Bazley's projection for a perturbed oscillator in four dimensions

(a) A particle in four dimensions has H = −∇² + V with V = V₀ + P, V₀ = r² and P = 12/(r² + 1) (ħ²/2m = 1). E₀ is its lowest energy with angular momentum ℓ = 1. Bound E₀ from below using only matrix elements of 1/P.
(b) As in (a), with P = 12/(r² + 4).

Bounds are rounded outwards (lower ones down, upper ones up). Gaps and percentages come from the rounded numbers as printed.

(a) Writing ψ = rYf(r), with Y a spherical harmonic, makes f a radial function in 6 dimensions, with ∇²f = f″ + 5f′/r and weight r⁵.

With V₀ alone the levels are eₙ = 4n + 6, so E₀ ≥ 6. As P > 0, Cauchy–Schwarz gives P ≥ Σ|φᵢ⟩(M⁻¹)ᵢⱼ⟨φⱼ| over the first few eigenfunctions, with Mᵢⱼ = (φᵢ, φⱼ/P). This leaves all other levels unmoved. Here 1/P = r²/12 + 1/12. In units of ‖φ₀‖², integrals are averages over e^(−r²), with ⟨rⁿ⁺²⟩/⟨rⁿ⟩ = (n + 6)/2.

Start with φ₀ = e^(−r²/2):
  M₀₀ = ⟨1/12 + r²/12⟩ = 1/12 + 1/4 = 1/3
The lowest level moves to 6 + 3 = 9, which is under e₁ = 10 and so bounds E₀.

Add φ₁ = (1 − r²/3)e^(−r²/2), of energy 10 and squared norm 1/3:
  M₀₁ = ⟨1/12 + r²/18 − r⁴/36⟩ = 1/12 + 1/6 − 1/3 = −1/12
  M₁₁ = ⟨1/12 + r²/36 − 5r⁴/108 + r⁶/108⟩ = 1/12 + 1/12 − 5/9 + 5/9 = 1/6
On this span the operator is diag(e) + M⁻¹diag(‖φ‖²) = [[66/7, 4/7], [12/7, 86/7]]. Its characteristic equation 7E² − 152E + 804 = 0 has no root below 9.1192, which is under e₂ = 14 and so bounds E₀.

Add φ₂ = (1 − 2r²/3 + r⁴/12)e^(−r²/2), of energy 14 and squared norm 1/6:
  M₀₂ = ⟨1/12 + r²/36 − 7r⁴/144 + r⁶/144⟩ = 1/12 + 1/12 − 7/12 + 5/12 = 0
  M₁₂ = ⟨1/12 − 25r⁴/432 + 5r⁶/216 − r⁸/432⟩ = 1/12 − 25/36 + 25/18 − 5/6 = −1/18
  M₂₂ = ⟨1/12 − r²/36 − 13r⁴/216 + r⁶/24 − 5r⁸/576 + r¹⁰/1728⟩ = 1/12 − 1/12 − 13/18 + 5/2 − 25/8 + 35/24 = 1/9
On this span the operator is diag(e) + M⁻¹diag(‖φ‖²) = [[162/17, 12/17, 3/17], [36/17, 218/17, 12/17], [18/17, 24/17, 539/34]]. Its characteristic equation 34E³ − 1299E² + 16112E − 64692 = 0 has no root below 9.12376, which is under e₃ = 18 and so bounds E₀.

Upper bound. Take f = (1 + r²)φ with φ = e^(−11r²/20), where the prefactor cancels the denominator of P. Averaging over the normalized φ², ⟨rⁿ⁺²⟩/⟨rⁿ⟩ = 5(n + 6)/11, so ⟨r²⟩ = 30/11, ⟨r⁴⟩ = 1200/121 and ⟨r⁶⟩ = 60000/1331. Then
  norm = ⟨r⁴ + 2r² + 1⟩ = 1200/121 + 60/11 + 1 = 1981/121
  kinetic = ⟨121r⁶/100 − 99r⁴/50 + 81r²/100⟩ = 600/11 − 216/11 + 243/110 = 4083/110
  potential = ⟨r⁶ + 2r⁴ + 13r² + 12⟩ = 60000/1331 + 2400/121 + 390/11 + 12 = 149562/1331
and E₀ ≤ (4083/110 + 149562/1331)/(1981/121) < 9.13067.

So 9.12376 ≤ E₀ ≤ 9.13067, a gap of 0.22% of the shift that P causes (3.12). Numerically (uncertified) E₀ ≈ 9.124676. On the same scale the lower bounds 6.00000, 9.00000, 9.11920 and 9.12376 miss it by 100%, 4.0%, 0.18% and 0.029%, and the upper by 0.19%.

(b) With V₀ alone the levels are eₙ = 4n + 6, so E₀ ≥ 6. Here 1/P = r²/12 + 1/3.

Start with φ₀ = e^(−r²/2):
  M₀₀ = ⟨1/3 + r²/12⟩ = 1/3 + 1/4 = 7/12
The lowest level moves to 6 + 12/7 = 54/7, which is under e₁ = 10 and so bounds E₀.

Add φ₁ = (1 − r²/3)e^(−r²/2), of energy 10 and squared norm 1/3:
  M₀₁ = ⟨1/3 − r²/36 − r⁴/36⟩ = 1/3 − 1/12 − 1/3 = −1/12
  M₁₁ = ⟨1/3 − 5r²/36 − r⁴/54 + r⁶/108⟩ = 1/3 − 5/12 − 2/9 + 5/9 = 1/4
On this span the operator is diag(e) + M⁻¹diag(‖φ‖²) = [[39/5, 1/5], [3/5, 57/5]]. Its characteristic equation 5E² − 96E + 444 = 0 has no root below 7.7669, which is under e₂ = 14 and so bounds E₀.

Add φ₂ = (1 − 2r²/3 + r⁴/12)e^(−r²/2), of energy 14 and squared norm 1/6:
  M₀₂ = ⟨1/3 − 5r²/36 − r⁴/36 + r⁶/144⟩ = 1/3 − 5/12 − 1/3 + 5/12 = 0
  M₁₂ = ⟨1/3 − r²/4 + r⁴/54 + 7r⁶/432 − r⁸/432⟩ = 1/3 − 3/4 + 2/9 + 35/36 − 5/6 = −1/18
  M₂₂ = ⟨1/3 − 13r²/36 + 5r⁴/54 + r⁶/72 − r⁸/144 + r¹⁰/1728⟩ = 1/3 − 13/12 + 10/9 + 5/6 − 5/2 + 35/24 = 11/72
On this span the operator is diag(e) + M⁻¹diag(‖φ‖²) = [[1179/151, 33/151, 6/151], [99/151, 1741/151, 42/151], [36/151, 84/151, 2294/151]]. Its characteristic equation 151E³ − 5214E² + 57908E − 205992 = 0 has no root below 7.76939, which is under e₃ = 18 and so bounds E₀.

Upper bound. Take f = (4 + r²)φ with φ = e^(−7r²/12), where the prefactor cancels the denominator of P. Averaging over the normalized φ², ⟨rⁿ⁺²⟩/⟨rⁿ⟩ = 3(n + 6)/7, so ⟨r²⟩ = 18/7, ⟨r⁴⟩ = 432/49 and ⟨r⁶⟩ = 12960/343. Then
  norm = ⟨r⁴ + 8r² + 16⟩ = 432/49 + 144/7 + 16 = 2224/49
  kinetic = ⟨49r⁶/36 + 56r⁴/9 + 64r²/9⟩ = 360/7 + 384/7 + 128/7 = 872/7
  potential = ⟨r⁶ + 8r⁴ + 28r² + 48⟩ = 12960/343 + 3456/49 + 72 + 48 = 78312/343
and E₀ ≤ (872/7 + 78312/343)/(2224/49) = 7565/973 < 7.77493.

So 7.76939 ≤ E₀ ≤ 7.77493, a gap of 0.31% of the shift that P causes (1.77). Numerically (uncertified) E₀ ≈ 7.769655. On the same scale the lower bounds 6.00000, 7.71428, 7.76690 and 7.76939 miss it by 100%, 3.1%, 0.16% and 0.015%, and the upper by 0.30%.